A quantum dot of 19 unit cubes in three layers

Layer 1:
· · · ·
A B C D
· E F ·

Layer 2:
· · · ·
G H I J
K L M ·

Layer 3:
· N · ·
· O P Q
· R S ·

Layers are stacked along z, with x to the right and y up the page. Bound the lowest eigenvalue λ of the continuum −∇² in the union of A to S, with ψ = 0 on its surface. Is the seven-point finite-difference eigenvalue a bound here?

Bounds are rounded outwards (lower ones down, upper ones up). Gaps come from the printed bounds.

Enlarging the dot lowers λ, so the enclosing 4×3×3 box gives λ ≥ π²(1/16 + 1/9 + 1/9) ≥ 2.810. The ball of the same volume 19, with a radius just under 1.6554, lies lower too (Faber–Krahn), so λ ≥ π²/1.6554² ≥ 3.601. Along a wall-to-wall chord of length ℓ, the kinetic energy is at least π²/ℓ² per unit probability. Summed over the axis-parallel chords through a point, 1/ℓ² is 1/9 + 1/9 + 1/9 = 1/3 in O; 1/16 + 1/9 + 1/4 = 61/144 in B, C, H and I; 1/9 + 1/9 + 1/4 = 17/36 in L, M, P and R; 1/16 + 1/4 + 1/4 = 9/16 in G; 1/9 + 1/4 + 1/4 = 11/18 in E, F and S; 1/16 + 1/9 + 1 = 169/144 in D and J; and no less in A, K, N and Q. So λ ≥ π²/3 ≥ 3.289.

A plane section, which costs at least its own lowest level (certified separately), can replace two of the chords. Each cube then pays for its section and for the chord normal to it.

normal | sections and their lower bounds | a cheapest cube | λ ≥
x | BEHLNOR 3.47; CFIMPS 3.56; AGK 9.58; DJQ 10.96 | B: 3.47 + π²/16 | 4.08
y | ABCDGHIJOPQ 1.94; EFKLMRS 3.26; N 19.73 | O: 1.94 + π²/9 | 3.03
z | GHIJKLM 3.49; NOPQRS 4.47; ABCDEF 4.48 | H: 3.49 + π²/9 | 4.58

The inscribed 2×2×3 box BCEFHILMOPRS gives λ ≤ 11π²/18 ≤ 6.032. A better trial state mixes the normalized ground states of four boxes, each extended by zero: u₁ on BCEFHILMOPRS (2×2×3, level 6.032), u₂ on BCDHIJOPQ (3×1×3, level 12.07), u₃ on ABCDGHIJ (4×1×2, level 12.96) and u₄ on GHIKLM (3×2×1, level 13.44). Where they overlap, (∫uᵢuⱼ, ∫∇uᵢ·∇uⱼ) is (0.486, 2.27) for u₁u₂; (0.412, 1.73) for u₁u₃; (0.580, 2.71) for u₁u₄; (0.722, 8.37) for u₂u₃; (0.261, 0.961) for u₂u₄; (0.321, 1.79) for u₃u₄. These are rounded to the safe side, and ψ = 20u₁ + u₂ + u₃ + 2u₄ has ∫ψ² ≥ 492.092 and ∫|∇ψ|² ≤ 2896.134, so λ ≤ 5.886.

Hersch's method gives each shared face its own number p, and adds p∫ψ² over that face to the energy on one side and −p∫ψ² on the other, which changes nothing in total. Each cube then separates into intervals with these Robin coefficients at their ends (∞ at walls), and λ is at least the lowest cube's level. The table gives each interval's two coefficients and its ground state, with rounded constants and coordinates measured within the cube, and adds up the exact levels, each rounded down.

cube | x ends: ground state | y | z | level ≥
A | (∞, −1.8): sinh(1.68x) | (∞, ∞): sin(πy) | (∞, −1.5): sinh(1.29z) | −2.82 + 9.86 − 1.66 = 5.38
B | (1.8, 0.1): sin(1.11x + 0.55) | (0.2, ∞): sin(1.69(1−y)) | (∞, −0.6): sin(1.05z) | 1.22 + 2.85 + 1.10 = 5.17
C | (−0.1, 2.4): sin(1.06(1−x) + 0.42) | (0.3, ∞): sin(1.74(1−y)) | (∞, −0.6): sin(1.05z) | 1.12 + 3.03 + 1.10 = 5.25
D | (−2.4, ∞): sinh(2.36(1−x)) | (∞, ∞): sin(πy) | (∞, −0.6): sin(1.05z) | −5.56 + 9.86 + 1.10 = 5.40
E | (∞, 0.1): sin(1.63x) | (∞, −0.2): sin(1.43y) | (∞, −0.8): sin(0.759z) | 2.66 + 2.05 + 0.57 = 5.28
F | (−0.1, ∞): sin(1.50(1−x)) | (∞, −0.3): sin(1.35y) | (∞, −0.6): sin(1.05z) | 2.26 + 1.82 + 1.10 = 5.18
G | (∞, −1.9): sinh(1.80x) | (0.7, ∞): sin(1.92(1−y)) | (1.5, ∞): sin(2.17(1−z)) | −3.24 + 3.68 + 4.72 = 5.16
H | (1.9, 0.1): sin(1.12x + 0.53) | (0.1, ∞): sin(1.63(1−y)) | (0.6, 0.8): cos(1.12z − 0.49) | 1.26 + 2.66 + 1.24 = 5.16
I | (−0.1, 2.4): sin(1.06(1−x) + 0.42) | (0.3, ∞): sin(1.74(1−y)) | (0.6, 0.5): cos(1.00z − 0.54) | 1.12 + 3.03 + 1.00 = 5.15
J | (−2.4, ∞): sinh(2.36(1−x)) | (∞, ∞): sin(πy) | (0.6, 0.6): cos(1.04z − 0.52) | −5.56 + 9.86 + 1.08 = 5.38
K | (∞, −2.4): sinh(2.36x) | (∞, −0.7): sin(0.921y) | (∞, ∞): sin(πz) | −5.56 + 0.84 + 9.86 = 5.14
L | (2.4, 0.1): sin(1.19x + 0.46) | (∞, −0.1): sin(1.50y) | (0.8, 0.9): cos(1.22z − 0.58) | 1.42 + 2.26 + 1.48 = 5.16
M | (−0.1, ∞): sin(1.50(1−x)) | (∞, −0.3): sin(1.35y) | (0.6, 0.6): cos(1.04z − 0.52) | 2.26 + 1.82 + 1.08 = 5.16
N | (∞, ∞): sin(πx) | (−3.8, ∞): sinh(3.80(1−y)) | (∞, ∞): sin(πz) | 9.86 − 14.42 + 9.86 = 5.30
O | (∞, 0.3): sin(1.74x) | (0, 3.8): cos(1.25y) | (−0.8, ∞): sin(0.759(1−z)) | 3.03 + 1.56 + 0.57 = 5.16
P | (−0.3, 2.4): sin(0.891(1−x) + 0.36) | (0.3, ∞): sin(1.74(1−y)) | (−0.5, ∞): sin(1.17(1−z)) | 0.79 + 3.03 + 1.35 = 5.17
Q | (−2.4, ∞): sinh(2.36(1−x)) | (∞, ∞): sin(πy) | (−0.6, ∞): sin(1.05(1−z)) | −5.56 + 9.86 + 1.10 = 5.40
R | (∞, 0.1): sin(1.63x) | (∞, 0): sin(πy/2) | (−0.9, ∞): sin(0.542(1−z)) | 2.66 + 2.46 + 0.29 = 5.41
S | (−0.1, ∞): sin(1.50(1−x)) | (∞, −0.3): sin(1.35y) | (−0.6, ∞): sin(1.05(1−z)) | 2.26 + 1.82 + 1.10 = 5.18

Hence λ ≥ 5.14, set by K, which beats the planes' 4.58. Subdividing tightens this. Each row below uses the optimal p on its grid for the lower bound, and Rayleigh–Ritz with piecewise triquadratic functions for the upper one. Graded parts grow as 1:3:5 from both ends.

parts per side | numbers p | functions | lower | upper | gap/upper | time
1 | 31 | 67 | 5.20 | 5.54 | 6.1% | 9 ms
2 equal | 352 | 839 | 5.28 | 5.48 | 3.6% | 40 ms
4 equal | 3232 | 8143 | 5.358 | 5.451 | 1.7% | 1.0 s
4 graded | 3232 | 8143 | 5.382 | 5.445 | 1.2% | 1.1 s
6 graded | 11376 | 29207 | 5.408 | 5.441 | 0.61% | 13 s

On a box, the seven-point Laplacian always underestimates λ. On this region it gives, in floating point:

spacing | inner points | eigenvalue | verdict
1/2 | 67 | 5.464 | too high
1/3 | 308 | 5.499 | too high
1/4 | 839 | 5.497 | too high
1/6 | 3227 | 5.482 | too high
1/8 | 8143 | 5.472 | too high

So it is not a lower bound here.